Laser alignment of 2,3-dimethylpyrazine at 10 GW/cm²

Treat 2,3-dimethylpyrazine (SMILES Cc1nccnc1C) as a rigid rotor with polarizabilities 16.43, 13.41 and 8.1 Å³ along its principal axes of inertia a, b and c (B3LYP/def2-SVPD), in a linearly polarized, nonresonant laser. With no angular momentum about the polarization, a state is a function of the polarization's direction n = (x, y, z) in that frame. In GHz, with L = −i n×∇ on the unit sphere, rounded rotational constants, a coupling of 0.3163 per Å³·GW/cm² and an isotropic shift dropped,

H = 3.19 L_x² + 2.33 L_y² + 1.37 L_z² − 26.3x² − 16.8y².

Ignoring nuclear spin, bound the ground level E, the distance δ to the lowest level that is odd under n → −n, and the alignment ⟨x²⟩. All claims are about this model, not about experiment.

Bounds, including derived ones, are rounded outwards (lower ones down, upper ones up). Percentages come from the printed numbers.

Write X = x², Y = y² and Z = z², so that X + Y + Z = 1. Since ‖(iL_x − w·yz)ψ‖² ≥ 0, L_x² ≥ w(Z − Y) − w²YZ for any real w, and cyclically for the other axes. The choices w = (−0.943, 2.656, −2.026) give

3.19 L_x² ≥ −3.00817(Z − Y) − 2.83670431YZ,
2.33 L_y² ≥ 6.18848(X − Z) − 16.43660288ZX,
1.37 L_z² ≥ −2.77562(Y − X) − 5.62340612XY,

so H ≥ U ≈ −17.3359X − 16.5675Y − 9.1967Z − 2.8367YZ − 16.4366ZX − 5.6234XY. A quadratic on a triangle is lowest at a corner, or at a stationary point of an edge or of the inside. The corners give −17.3359, −16.5675 and −9.1967, and the stationary points −18.3830 at (0.748, 0, 0.252) and −18.3838 at (0.568, 0.432, 0). Hence E ≥ −18.384, where the potential alone gives −26.3.

The table shows what each square is worth, with the other w's optimized again. If the w's add to zero, U is the local energy of the exponential of a quadratic form, as in Barta's method. Slack is the distance to the best upper bound below, −17.3928951, relative to the zero-point energy 8.91.

choice | bound | slack
all three free | −18.384 | 11%
sum zero: (−0.785, 2.7, −1.915) | −18.43 | 12%
without 3.19 L_x² | −18.77 | 15%
without 2.33 L_y² | −21.88 | 50%
without 1.37 L_z² | −19.71 | 26%

From above, |x|² has ⟨x²⟩ = 5/7 and energy 3.7·4/3 − 26.3·5/7 − 16.8/7, so E ≤ −16.252, too high by 13% of the zero-point energy. To converge, keep the spherical harmonics of one parity up to degree J (Ritz's upper bound), and among the rest replace the potential by −26.3. That lowers H and leaves only degree J + 2 coupled, while higher degrees lie above 1.37(J + 4)(J + 5) − 26.3.

J (even, odd) | E | odd level | δ | time
0, 1 | [−20.5, −14.3] | [−17.3, −15.4] | [−3.0, 5.1] | 10 ms
2, 3 | [−17.44, −17.26] | [−16.570, −16.545] | [0.69, 0.90] | 10 ms
4, 5 | [−17.3931, −17.3919] | [−16.564917, −16.564827] | [0.8269, 0.8283] | 20 ms
6, 7 | [−17.3928977, −17.3928951] | [−16.56490841, −16.56490828] | [0.827986, 0.827990] | 20 ms

This passes the three squares at J = 2. Without the laser δ would be 3.7, so it is now 0.22 of that. E is concave in the coefficient 26.3 of −x², with slope −⟨x²⟩. It is at least −17.2101 at 26 and −17.5772 at 26.6, and at most −17.3928 midway. So (−17.2101 + 17.3928)/0.3 ≤ ⟨x²⟩ ≤ (−17.3928 + 17.5772)/0.3, and the a axis of 2,3-dimethylpyrazine has 0.6090 ≤ ⟨x²⟩ ≤ 0.6147. The last Ritz state has means (0.612, 0.225, 0.163) for (X, Y, Z), uncertified.

Gaps and ratios use the printed bounds unless stated. Intermediate decimals and uncertified values are each rounded from full precision.